Weighted cluster bounds for the t–J model on a chain with four-rings and six sites per cell at n = 2/3

Spin-½ electrons move on an infinite one-dimensional lattice with sites A, B, C, D, E and F in each cell, and the operators c are projected so that no site is doubly occupied. Each cell's bonds, with the far end's cell offset in brackets, are of four types:
  α: A–B, C–D
  β: A–D
  γ: A–F, D–E, A–E(1), F–D(1)
  δ: B–C
Coordination numbers are 4 for A and D, and 2 for B, C, E and F.

  H = Σ_bonds [−t T_ij + J(S_i·S_j − (1/4) n_i n_j)],

with T_ij = Σ_σ (c†_iσ c_jσ + h.c.), n_i = n_i↑ + n_i↓ and S_i the spin at i. Here t = 1 and J = 0.4. There are n = 2/3 electrons per site, or 4 per cell, and e is the ground-state energy per site. How well do clusters of 2 to 10 sites bound e from below?

Bounds are rounded outwards (lower ones down, upper ones up), and levels are rounded down unless marked “about”. Unless stated otherwise, gaps and percentages come from the printed numbers.

Single bonds. Sharing each site's terms equally among its bonds writes H − μ Σ n_i, with μ = 1.6, as a sum of two-site operators h.
  α, 2 per cell (1 = A, 2 = B): h = −T_12 + 0.4 S_1·S_2 − 0.1 n_1 n_2 − 0.4 n_1 − 0.8 n_2. With N = 0 to 2 electrons the lowest levels are 0, −0.6 − 0.2√26 ≥ −1.6199 and −1.6.
  β, 1 per cell (1 = A, 2 = D): h = −T_12 + 0.4 S_1·S_2 − 0.1 n_1 n_2 − 0.4(n_1 + n_2). The levels are 0, −1.4 and −1.2.
  γ, 4 per cell (1 = A, 2 = F): the same h as α.
  δ, 1 per cell (1 = B, 2 = C): h = −T_12 + 0.4 S_1·S_2 − 0.1 n_1 n_2 − 0.8(n_1 + n_2). The levels are 0, −1.8 and −2.
A cell has ⟨Σ n_i⟩ = 4, so e ≥ [2 × (−1.6199) − 1.4 + 4 × (−1.6199) − 2 + 1.6 × 4]/6 = −1.1199.

Upper bounds come from trial states. Uncorrelated sites, filled at random, have energy −8/135. A Fermi sea with one fixed spin direction on each site (a net spin of 0.33 per site) gives e ≤ −0.61707. Matrix-product states of bond dimension 16, 40 and 100 give e ≤ −0.75903, −0.75958 and −0.75959. A gap is the distance from a lower bound to −0.75959, relative to the energy −8/135 + 0.75959 ≈ 0.70033 gained over the uncorrelated sites.

Anderson's clusters. Averaging a ground state over the lattice's symmetries keeps its energy and gives equivalent terms equal means. The equivalent sites are A ~ D, B ~ C and E ~ F. So if a cluster operator h has the same total coefficient, for each type of term, as one cell of H − μ Σ n_i, then 6e − 4μ = ⟨h⟩, which is at least the lowest level λ of h over all sectors of particle number and Sᶻ. Each bound has its own best μ, and a cluster's means refer to a mixture of the lowest states of h with the right density. Several clusters (I, II, …) may share h, and then their λ add. In equal sharing, each of them counts once for every symmetric copy that it has per cell. The table gives the lower bound on e when each total is shared equally, and when the shares are optimized. Sites are named by position, so B1 is site B of cell 1.
row | sites | shape | bonds | largest sector | equal weights | optimized | gap | seconds
(a) | A0 B0 C0; A0 D0 E0 | path; path | 1α 1δ; 1β 1γ | 6 | −1.13853 | −1.06795 | 44% | <0.1
(b) | A0 B0 C0 D0; A0 F0 D1 E1 | 4-ring; 4-ring | 2α 1β 1δ; 4γ | 12 | −0.83784 | −0.83463 | 11% | 0.1
(c) | A0 B0 C0 D0 E0 | 4-ring, one dangling site | 2α 1β 1γ 1δ | 30 | −0.94301 | −0.90936 | 21% | 0.1
(d) | A0 B0 C0 D0 F0 E1 | 4-ring, two dangling sites | 2α 1β 2γ 1δ | 90 | −0.88216 | −0.82116 | 8.8% | 0.1
(e) | A0 B0 C0 D0 F0 D1 E1 | two 4-rings | 2α 1β 4γ 1δ | 210 | −0.79773 | −0.77848 | 2.7% | 0.3
(f) | A0 B0 C0 D0 F0 C1 D1 E1 | two 4-rings, one dangling site | 3α 1β 4γ 1δ | 560 | −0.81271 | −0.77818 | 2.7% | 0.6
(g) | A0 B0 C0 D0 F0 B1 C1 D1 E1 | two 4-rings, two dangling sites | 3α 1β 4γ 2δ | 1680 | −0.81364 | −0.77803 | 2.6% | 3
(h) | A0 F0 A1 B1 C1 D1 E1 F1 E2 | two 4-rings, two dangling sites | 2α 1β 6γ 1δ | 1680 | −0.81095 | −0.76930 | 1.4% | 2
(i) | A0 B0 C0 D0 F0 A1 B1 C1 D1 E1 | three 4-rings | 4α 2β 4γ 2δ | 4200 | −0.79245 | −0.76982 | 1.5% | 3
With equal weights (c), (d), (f), (g) and (h) each lose to some smaller cluster. Optimized, (e) with 7 sites beats every equal-weight row.

Number the sites as listed, from 1. Row (a) has bonds α 12, δ 23 in I and β 12, γ 23 in II. Its optimized weights, at μ = 0.71, round to
  h on I = −2 T_12 − T_23 + 0.8 S_1·S_2 + 0.4 S_2·S_3 − 0.2 n_1 n_2 − 0.1 n_2 n_3 − 0.54 n_1 − 1.37 n_2 − 0.05 n_3.
  h on II = −T_12 − 4 T_23 + 0.4 S_1·S_2 + 1.6 S_2·S_3 − 0.1 n_1 n_2 − 0.4 n_2 n_3 + 0.61 n_1 − 1.49 n_2 − 1.42 n_3.
With 0, 1, 2, … electrons the lowest levels are about 0.00, −3.19, −3.709, −2.91 on I; 0.00, −5.538, −5.539, −4.02 on II. The proved minima give e ≥ [−3.70885 − 5.53885 + 0.71 × 4]/6 = −1.06795.

Row (b) has bonds α 12 34, β 14, δ 23 in I and γ 12 14 23 34 in II. Its optimized weights, at μ = 1.14, round to
  h on I = −2(T_12 + T_34)/2 − T_14 − T_23 + 0.8(S_1·S_2 + S_3·S_4)/2 + 0.4 S_1·S_4 + 0.4 S_2·S_3 − 0.2(n_1 n_2 + n_3 n_4)/2 − 0.1 n_1 n_4 − 0.1 n_2 n_3 − 1.04(n_1 + n_4)/2 − 2.28(n_2 + n_3)/2.
  h on II = −4(T_12 + T_14 + T_23 + T_34)/4 + 1.6(S_1·S_2 + S_1·S_4 + S_2·S_3 + S_3·S_4)/4 − 0.4(n_1 n_2 + n_1 n_4 + n_2 n_3 + n_3 n_4)/4 − 1.24(n_1 + n_3)/2 − 2.28(n_2 + n_4)/2.
The levels are about 0.00, −2.88, −4.735, −4.732, −4.52 on I; 0.00, −2.90, −4.837, −4.832, −4.72 on II. The proved minima give e ≥ [−4.73525 − 4.83668 + 1.14 × 4]/6 ≥ −0.83533. A separate certificate, not shown, has less rounded coefficients, and its own minima over all particle numbers give −0.83463.

Row (d) has bonds α 12 34, β 14, γ 15 16, δ 23. In its certificate, at μ = 0.56, h is the sum over rows of the coefficient times the average of the operators.
operators | equal share | mean at equal shares (uncertified) | optimized coefficient, rounded
T_ij on α bonds, total −2:
  T_12 | 1/2 | 0.31 | −1.81
  T_34 | 1/2 | 0.68 | −0.19
S_i·S_j on α bonds, total 0.8:
  S_1·S_2 | 1/2 | −0.03 | 1.06
  S_3·S_4 | 1/2 | −0.19 | −0.26
n_i n_j on α bonds, total −0.2:
  n_1 n_2 | 1/2 | 0.37 | 0.44
  n_3 n_4 | 1/2 | 0.28 | −0.64
n_i on A and D, total −1.12:
  n_1 | 1/2 | 0.57 | −1.49
  n_4 | 1/2 | 0.68 | 0.37
n_i on B and C, total −1.12:
  n_2 | 1/2 | 0.68 | −1.05
  n_3 | 1/2 | 0.58 | −0.07
The terms that leave no choice add −T_14 − 4(T_15 + T_16)/2 − T_23 + 0.4 S_1·S_4 − 0.1 n_1 n_4 + 1.6(S_1·S_5 + S_1·S_6)/2 − 0.4(n_1 n_5 + n_1 n_6)/2 + 0.4 S_2·S_3 − 0.1 n_2 n_3 − 1.12(n_5 + n_6)/2.
The levels are about 0.00, −4.64, −6.57, −7.169, −7.168, −7.165, −5.51. The proved minimum gives e ≥ [−7.16895 + 0.56 × 4]/6 ≥ −0.82150. A separate certificate with less rounded coefficients gives −0.82116. Equal weights let ⟨T_34⟩ exceed ⟨T_12⟩ by 0.37, and the optimum brings both to about 0.47.

Reweighting (d) gains 0.06100, or 50% of its gap at equal weights. By the unrounded bounds of separate runs, reweighting only T_ij gives 24% of that gain, only S_i·S_j gives 20%, only n_i gives 10% and only n_i n_j gives 2%. Reweighting all but T_ij gives 83%, all but S_i·S_j gives 81%, all but n_i gives 78% and all but n_i n_j gives 97%.

The gap 0.06157 of (d) splits among the terms of H by the difference of their uncertified means:
term | coefficient per site | mean in the bound | in the best trial state | part of the gap
T_ij on α bonds | −1/3 | 0.4734 | 0.5209 | −0.0158
T_ij on β bonds | −1/6 | 0.3899 | 0.3955 | −0.0009
T_ij on γ bonds | −2/3 | 0.5779 | 0.5074 | 0.0470
T_ij on δ bonds | −1/6 | 0.5866 | 0.4486 | 0.0230
S_i·S_j on α bonds | 2/15 | −0.0846 | −0.0740 | 0.0014
S_i·S_j on γ bonds | 4/15 | −0.1529 | −0.0878 | 0.0174
n_i n_j on γ bonds | −1/15 | 0.3632 | 0.3433 | 0.0013
S_i·S_j on δ bonds | 1/15 | −0.1928 | −0.3517 | −0.0106
n_i n_j on δ bonds | −1/60 | 0.3641 | 0.4856 | −0.0020
Three smaller terms, not listed, make up 0.0009. These approximate parts add up to 0.0617.

Result: −0.76930 ≤ e ≤ −0.75959, a gap of 1.4%. The lower bound comes from row (h), by a separate certificate that is not shown. The best mean-field energy found, −0.61707, is too high by 0.14252 to 0.15223.